BH₃⁷⁺ as a triangle with a tail, lowest π state: a lower bound from the local energy of a combination of Slater functions

An electron moves around these fixed nuclei, with positions (x, y, z) in bohr:
  1: charge 5 at (0.01, 0, 0)
  2: charge 1 at (−1.72, 1, 0)
  3: charge 1 at (−1.72, −1, 0)
  4: charge 1 at (2.06, 0, 0)
E is the lowest level that is odd in z. In atomic units, without the constant repulsion between the nuclei, H = −∇²/2 + V, where V is the sum over the nuclei of −(charge)/(distance from the nucleus). The lowest such state is χ = z times a positive function, as it has no nodes beyond those that its symmetry forces. Since ∇²χ = 0, ∇²(χf) = χΔf, where Δf = ∇²f + 2∇χ·∇f/χ.
A variational calculation with many Gaussians gives E ≈ −4.5342 (computed). The task is to prove a lower bound without a basis set.

Terms that are alike share a coefficient, and are written as sums:
  Σ is over all the nuclei
  Σ_A is over nucleus 1
  Σ_C is over nucleus 4
  Σ_K is over the pairs (1, 2) and (1, 3), 2.0 apart
  Σ_L is over the pair (2, 3), 2.0 apart
  Σ_M is over the pair (1, 4), 2.1 apart
Inside a sum, a is the electron's distance from the first nucleus and b from the second. So |∇a| = 1 and Δa = 4/a, and c = ∇a·∇b is the cosine of the angle between the directions to the two nuclei. Also r² = x² + y² + z².

For a positive function P, which may have cusps but no kink across a surface, the local energy of φ = χP is
  W = Hφ/φ = V − ΔP/(2P).
For any state ψ of this symmetry, integration by parts gives ⟨ψ|H − W|ψ⟩ = ∫|∇ψ − ψ∇φ/φ|²/2 ≥ 0, so E ≥ inf W (Barta's inequality). If P is a linear combination of fixed functions, W ≥ a given bound is one linear constraint on the coefficients for each point, so the best bound comes from linear programs, and needs no integrals. Only a few constraints are active. Adding a multiple of f to P changes W at the rate ((V − W)f − Δf/2)/P. The sum of these rates, weighted by the active constraints' Lagrange multipliers, is the rate at which the best bound starts to change, so it gives the coefficient's sign. The exception is an f that outgrows P far away, as a negative coefficient would then make P negative. Limits are for ε → 0⁺. Where W diverges, the constraint is that its leading coefficient is not negative, and the rates are those of that coefficient. The rates use the printed coefficients. Multipliers and optimized values are only computed. The multipliers add up to 1, apart from those where W diverges, and negligible ones are left out. “Proved” means that P > 0 and W ≥ the bound were verified for all configurations by interval arithmetic on boxes, with 1/r as a coordinate far away, and with each pole bounded through its coefficient. Proved bounds are rounded down, and the gaps and their percentages come from the bounds and E as printed.

Far away, W tends to −k²/2 if P falls off as exp(−kr), so the bound can only approach E if k ≤ √(−2E) ≈ 3.01. Start with equal orbitals on all the nuclei, P = Σ(exp(−2.8a)). At a nucleus, W has a pole with coefficient 5.6/P minus the charge. For one nucleus of each kind:
  nucleus 1: P ≈ 1.011, coefficient 0.539
  nucleus 2: P ≈ 1.007, coefficient 4.561
  nucleus 4: P ≈ 1.003, coefficient 4.583
No pole is negative, and E ≥ −5.9 is proved, which leaves a gap of 1.4 to the computed E. W is lowest at (−0.9, 0, 0), 0.91 from nucleus 1, which is constraint (1).

Each new term comes from a scan of simple ones, with exponents and constants sized from the variational calculation. Every candidate in turn is added, with all the coefficients roughly optimized, and is set aside if that fails or makes them very large. One of the rest is picked by how close its bound comes to the computed E, with a penalty for a long formula. The other candidates shown are sampled afterwards, favouring those that gain, but leaving out any that beat it or nearly tie. Pairs of the candidates shown are tried too, though some may be skipped. A pair is kept only if it looks clearly better than those tried that include the term picked and have no tiny coefficient. The search also tries dropping a term that it added earlier. These tries are reported only when they are adopted.

Round 1. About 120 candidates are tried for a term βf, including these:
  f = Σ_K(exp(−2.8a)/(1 + b)), Δf = Σ_K((−11.2/(a(1 + b)) + 7.84/(1 + b) − 4/(b(1 + b)²) + 5.6c/(1 + b)² + 2/(1 + b)³) exp(−2.8a)).
  f = Σ_C(a exp(−4a)), Δf = Σ_C((4/a − 24 + 16a) exp(−4a)).
  f = Σ_A(exp(−2.8a)/(1 + a)), Δf = Σ_A((−11.2/(a(1 + a)) + 7.84/(1 + a) − 4/(a(1 + a)²) + 5.6/(1 + a)² + 2/(1 + a)³) exp(−2.8a)).
  f = Σ_A(a² exp(−2.8a)), Δf = Σ_A((10 − 22.4a + 7.84a²) exp(−2.8a)). It outgrows P far away, so β ≥ 0.
With all the coefficients optimized again:
  f | rate at (1) | best β | bound
  Σ_K(exp(−2.8a)/(1 + b)) | 1.0 | 0.82 | −5.33
  Σ_C(a exp(−4a)) | −0.00092 | no gain (meaning under about 1% of what is left to gain)
  Σ_A(exp(−2.8a)/(1 + a)) | 0.049 | 2.1 | −5.85
  Σ_A(a² exp(−2.8a)) | 0.42 | 0.26 | −5.83
Keep Σ_K(exp(−2.8a)/(1 + b)), so that P = Σ(exp(−2.8a)) + β Σ_K(exp(−2.8a)/(1 + b)).
With β = 0.8, E ≥ −5.35 is proved, which leaves a gap of 0.82.
At the optimum, the active constraints are:
  (1) (0.9, 0, 0), 0.89 from nucleus 1: multiplier 0.97
  (2) (−1, 0, 0), 1.0 from nucleus 1: multiplier 0.03

Round 2. About 120 candidates are tried for a term γf, including these:
  f = Σ_M(b exp(−2.8a)), Δf = Σ_M((4/b − 11.2b/a + 7.84b − 5.6c) exp(−2.8a)). It outgrows P far away, so on its own it needs γ ≥ 0.
  f = Σ_A(a² exp(−4a)), Δf = Σ_A((10 − 32a + 16a²) exp(−4a)).
  f = Σ_K((a + b) exp(−1.4a − 1.4b)), Δf = Σ_K((4/a − 5.6(a + b)/a + 4/b − 5.6(a + b)/b − 5.6(1 + c) + 3.92(1 + c)(a + b)) exp(−1.4a − 1.4b)). It outgrows P far away, so on its own it needs γ ≥ 0.
  f = Σ_M(exp(−2.24a − 0.56b)), Δf = Σ_M((−8.96/a − 2.24/b + 0.3136(17 + 8c)) exp(−2.24a − 0.56b)).
  f = Σ_K(b² exp(−2.8a)), Δf = Σ_K((10 − 11.2b²/a + 7.84b² − 11.2bc) exp(−2.8a)). It outgrows P far away, so on its own it needs γ ≥ 0.
With all the coefficients optimized again:
  f | rates at (1), (2) | weighted sum | best γ | bound
  Σ_M(b exp(−2.8a)) | −2.1, 0.84 | −2.0 | no gain
  Σ_A(a² exp(−4a)) | 0.26, 0.15 | 0.26 | 1.7 | −5.05
  Σ_K((a + b) exp(−1.4a − 1.4b)) | −0.23, 1.9 | −0.17 | no gain
  Σ_M(exp(−2.24a − 0.56b)) | 1.2, −0.077 | 1.2 | 0.99 | −5.07
  Σ_K(b² exp(−2.8a)) | 14, −6.4 | 13 | 0.090 | −5.09
Some of their pairs, including the one that looked best, as γf + δg:
  f | g | best γ, δ | bound
  Σ_M(b exp(−2.8a)) | Σ_M(exp(−2.24a − 0.56b)) | 2.0, 6.2 | −4.91
  Σ_K((a + b) exp(−1.4a − 1.4b)) | Σ_K(b² exp(−2.8a)) | 2.4, 0.54 | −4.82
  Σ_A(a² exp(−4a)) | Σ_K(b² exp(−2.8a)) | 2.5, 0.016 | −5.01
  Σ_A(a² exp(−4a)) | Σ_M(exp(−2.24a − 0.56b)) | 2.2, 0.47 | −5.02
Keep Σ_K((a + b) exp(−1.4a − 1.4b)) and Σ_K(b² exp(−2.8a)), so that P = Σ(exp(−2.8a)) + β Σ_K(exp(−2.8a)/(1 + b)) + γ Σ_K((a + b) exp(−1.4a − 1.4b)) + δ Σ_K(b² exp(−2.8a)).
With δ = 0.5, γ = 2 and β = 19, E ≥ −4.83 is proved, which leaves a gap of 0.30.
At the optimum, the active constraints are:
  (1) (−0.3, 0, 0.8), 0.86 from nucleus 1: multiplier 0.7
  (2) (1.1, 0, 0), 0.96 from nucleus 4: multiplier 0.3

Round 3. About 110 candidates are tried for a term ηf, including these:
  f = Σ_K((a² − b²) exp(−4a)), Δf = Σ_K((−32a + 16b²/a + 16a² − 16b² + 16bc) exp(−4a)).
  f = Σ_C(a exp(−2.8a)), Δf = Σ_C((4/a − 16.8 + 7.84a) exp(−2.8a)).
  f = Σ_K((b − a) exp(−2.8b)), Δf = Σ_K((−4/a + 4/b − 16.8 + 11.2a/b − 7.84a + 7.84b + 5.6c) exp(−2.8b)).
  f = exp(−4√(2 + r²)), Δf = (16r²/(2 + r²) + 4r²/((2 + r²)√(2 + r²)) − 20/√(2 + r²)) exp(−4√(2 + r²)).
  f = Σ_K(exp(−2.8b)/(1 + a)), Δf = Σ_K((−11.2/(b(1 + a)) + 7.84/(1 + a) − 4/(a(1 + a)²) + 5.6c/(1 + a)² + 2/(1 + a)³) exp(−2.8b)).
With all the coefficients optimized again:
  f | rates at (1), (2) | weighted sum | best η | bound
  Σ_K((a² − b²) exp(−4a)) | 0.29, 0.066 | 0.22 | 0.50 | −4.739
  Σ_C(a exp(−2.8a)) | −0.0042, 0.075 | 0.020 | 2.2 | −4.804
  Σ_K((b − a) exp(−2.8b)) | 0.00052, −0.0024 | −0.00036 | no gain
  exp(−4√(2 + r²)) | 0.00082, 0.00050 | 0.00072 | 180 | −4.689
  Σ_K(exp(−2.8b)/(1 + a)) | −0.0074, −0.00087 | −0.0054 | −2.8 | −4.801
Keep exp(−4√(2 + r²)), so that P = Σ(exp(−2.8a)) + β Σ_K(exp(−2.8a)/(1 + b)) + γ Σ_K((a + b) exp(−1.4a − 1.4b)) + δ Σ_K(b² exp(−2.8a)) + η exp(−4√(2 + r²)).
With η = 200, δ = 0.4, γ = 1.2 and β = 14, E ≥ −4.692 is proved, which leaves a gap of 0.16.
At the optimum, the active constraints are:
  (1) (1.1, 0, 0), 0.96 from nucleus 4: multiplier 0.42
  (2) (−0.7, 0, 1.1), 1.3 from nucleus 1: multiplier 0.3
  (3) (−0.2, 0, 0.4), 0.45 from nucleus 1: multiplier 0.28

Round 4. So far k = 2.8. Try other values in P = Σ(exp(−ka)) + β Σ_K(exp(−ka)/(1 + b)) + γ Σ_K((a + b) exp(−0.5ka − 0.5kb)) + δ Σ_K(b² exp(−ka)) + η exp(−4√(2 + r²)), optimizing the coefficients for each:
  k = 2.1: −5.259
  k = 2.4: −4.749
  k = 2.6: −4.681
  k = 2.8: −4.689
  k = 3: −4.755
Keep k = 2.6, so that P = Σ(exp(−2.6a)) + β Σ_K(exp(−2.6a)/(1 + b)) + γ Σ_K((a + b) exp(−1.3a − 1.3b)) + δ Σ_K(b² exp(−2.6a)) + η exp(−4√(2 + r²)).
With η = 100, δ = 0.6, γ = 0.8 and β = 26, E ≥ −4.685 is proved, which leaves a gap of 0.15.
At the optimum, the active constraints are:
  (1) (−0.8, 0, 0.9), 1.2 from nucleus 1: multiplier 0.36
  (2) (1.1, 0, 0), 0.96 from nucleus 4: multiplier 0.34
  (3) (0, 0, 0.5), 0.50 from nucleus 1: multiplier 0.3

Round 5. About 110 candidates are tried for a term ζf, including these:
  f = Σ_M(ab exp(−2a − 2b)), Δf = Σ_M((4a/b + 4b/a − 12a − 12b + 2c + 8ab − 4ac − 4bc + 8abc) exp(−2a − 2b)).
  f = Σ_M(exp(−2.6a)/(2 + b)), Δf = Σ_M((−10.4/(a(2 + b)) + 6.76/(2 + b) − 4/(b(2 + b)²) + 5.2c/(2 + b)² + 2/(2 + b)³) exp(−2.6a)).
  f = x exp(−2.6√(2 + r²))/(2 + r²), Δf = (−18.2x/((2 + r²)√(2 + r²)) − 14x/(2 + r²)² + 6.76r²x/(2 + r²)² + 13r²x/((2 + r²)²√(2 + r²)) + 8r²x/(2 + r²)³) exp(−2.6√(2 + r²)).
  f = x exp(−4√(0.5 + r²)), Δf = (16r²x/(0.5 + r²) + 4r²x/((0.5 + r²)√(0.5 + r²)) − 28x/√(0.5 + r²)) exp(−4√(0.5 + r²)).
  f = Σ_K(exp(−2.08a − 0.52b)), Δf = Σ_K((−8.32/a − 2.08/b + 0.2704(17 + 8c)) exp(−2.08a − 0.52b)).
  f = Σ_M(a² exp(−2.6b)), Δf = Σ_M((10 − 10.4a²/b + 6.76a² − 10.4ac) exp(−2.6b)).
One more from the sample is left out, because its weighted sum of rates is unreliable.
With all the coefficients optimized again:
  f | rates at (1), (2), (3) | weighted sum | best ζ | bound
  Σ_M(ab exp(−2a − 2b)) | −0.00087, 0.035, −0.0037 | 0.010 | 14 | −4.652
  Σ_M(exp(−2.6a)/(2 + b)) | −0.0032, 0.015, 0.0026 | 0.0047 | 160 | −4.602
  x exp(−2.6√(2 + r²))/(2 + r²) | −0.0038, 0.0050, 0 | 0.00033 | no gain
  x exp(−4√(0.5 + r²)) | −0.0049, 0.0084, 0 | 0.0011 | 5.2 | −4.679
  Σ_K(exp(−2.08a − 0.52b)) | 0.041, −0.020, −0.018 | 0.0026 | 2.3 | −4.678
  Σ_M(a² exp(−2.6b)) | −0.0012, −0.51, −0.0038 | −0.17 | no gain
Keep Σ_M(exp(−2.6a)/(2 + b)), so that P = Σ(exp(−2.6a)) + β Σ_K(exp(−2.6a)/(1 + b)) + γ Σ_K((a + b) exp(−1.3a − 1.3b)) + δ Σ_K(b² exp(−2.6a)) + η exp(−4√(2 + r²)) + ζ Σ_M(exp(−2.6a)/(2 + b)).
With ζ = 200, η = 800, δ = 0.6, γ = 6 and β = 120, E ≥ −4.604 is proved, which leaves a gap of 0.070.
At the optimum, the active constraints are:
  (1) (−0.3, 0, 1.2), 1.2 from nucleus 1: multiplier 0.72
  (2) (0, 0, 0.4), 0.40 from nucleus 1: multiplier 0.28

Round 6. About 110 candidates are tried for a term κf, including these:
  f = Σ_L(exp(−1.3a − 1.3b)), Δf = Σ_L((−5.2/a − 5.2/b + 3.38(1 + c)) exp(−1.3a − 1.3b)).
  f = Σ_A(exp(−2.6a)/(2 + a)), Δf = Σ_A((−10.4/(a(2 + a)) + 6.76/(2 + a) − 4/(a(2 + a)²) + 5.2/(2 + a)² + 2/(2 + a)³) exp(−2.6a)).
  f = x exp(−4√(2 + r²)), Δf = (16r²x/(2 + r²) + 4r²x/((2 + r²)√(2 + r²)) − 28x/√(2 + r²)) exp(−4√(2 + r²)).
  f = Σ_M(b exp(−2.6a)), Δf = Σ_M((4/b − 10.4b/a + 6.76b − 5.2c) exp(−2.6a)).
  f = Σ_K(exp(−1.3a − 1.3b)/(a + b)), Δf = Σ_K((−5.2/(a(a + b)) − 5.2/(b(a + b)) + 3.38(1 + c)/(a + b) − 4/(a(a + b)²) − 4/(b(a + b)²) + 5.2(1 + c)/(a + b)² + 4(1 + c)/(a + b)³) exp(−1.3a − 1.3b)).
With all the coefficients optimized again:
  f | rates at (1), (2) | weighted sum | best κ | bound
  Σ_L(exp(−1.3a − 1.3b)) | −0.00063, −0.00094 | −0.00072 | −2.0 | −4.600
  Σ_A(exp(−2.6a)/(2 + a)) | −0.00070, 0.0031 | 0.00036 | 11 | −4.600
  x exp(−4√(2 + r²)) | −0.000075, 0 | −0.000054 | −630 | −4.587
  Σ_M(b exp(−2.6a)) | 0.0074, 0.0010 | 0.0056 | 3.0 | −4.588
  Σ_K(exp(−1.3a − 1.3b)/(a + b)) | −0.00041, −0.0019 | −0.00083 | −8.7 | −4.590
Keep x exp(−4√(2 + r²)), so that P = Σ(exp(−2.6a)) + β Σ_K(exp(−2.6a)/(1 + b)) + γ Σ_K((a + b) exp(−1.3a − 1.3b)) + δ Σ_K(b² exp(−2.6a)) + η exp(−4√(2 + r²)) + ζ Σ_M(exp(−2.6a)/(2 + b)) + κx exp(−4√(2 + r²)).
With κ = −600, ζ = 230, η = 800, δ = 1.1, γ = 4 and β = 115, E ≥ −4.588 is proved, which leaves a gap of 0.054.

So far, P = Σ(exp(−2.6a)) + 115 Σ_K(exp(−2.6a)/(1 + b)) + 4 Σ_K((a + b) exp(−1.3a − 1.3b)) + 1.1 Σ_K(b² exp(−2.6a)) + 800 exp(−4√(2 + r²)) + 230 Σ_M(exp(−2.6a)/(2 + b)) − 600x exp(−4√(2 + r²))
gives E ≥ −4.588. The gap is 1.2% of the binding energy, −E.

The search went further. Those steps are left out, as each gained little or was not proved, but they did lead to a better bound. The best one proved is E ≥ −4.585, which leaves a gap of 0.051, and comes from
  P = Σ(exp(−2.6a)) + 163 Σ_K(exp(−2.6a)/(1 + b)) + 5.1 Σ_K((a + b) exp(−1.3a − 1.3b)) + 1.3 Σ_K(b² exp(−2.6a)) + 600 exp(−4√(2 + r²)) + 300 Σ_M(exp(−2.6a)/(2 + b)) − 700x exp(−4√(2 + r²)) + 20 exp(−2.6√(0.5 + r²)).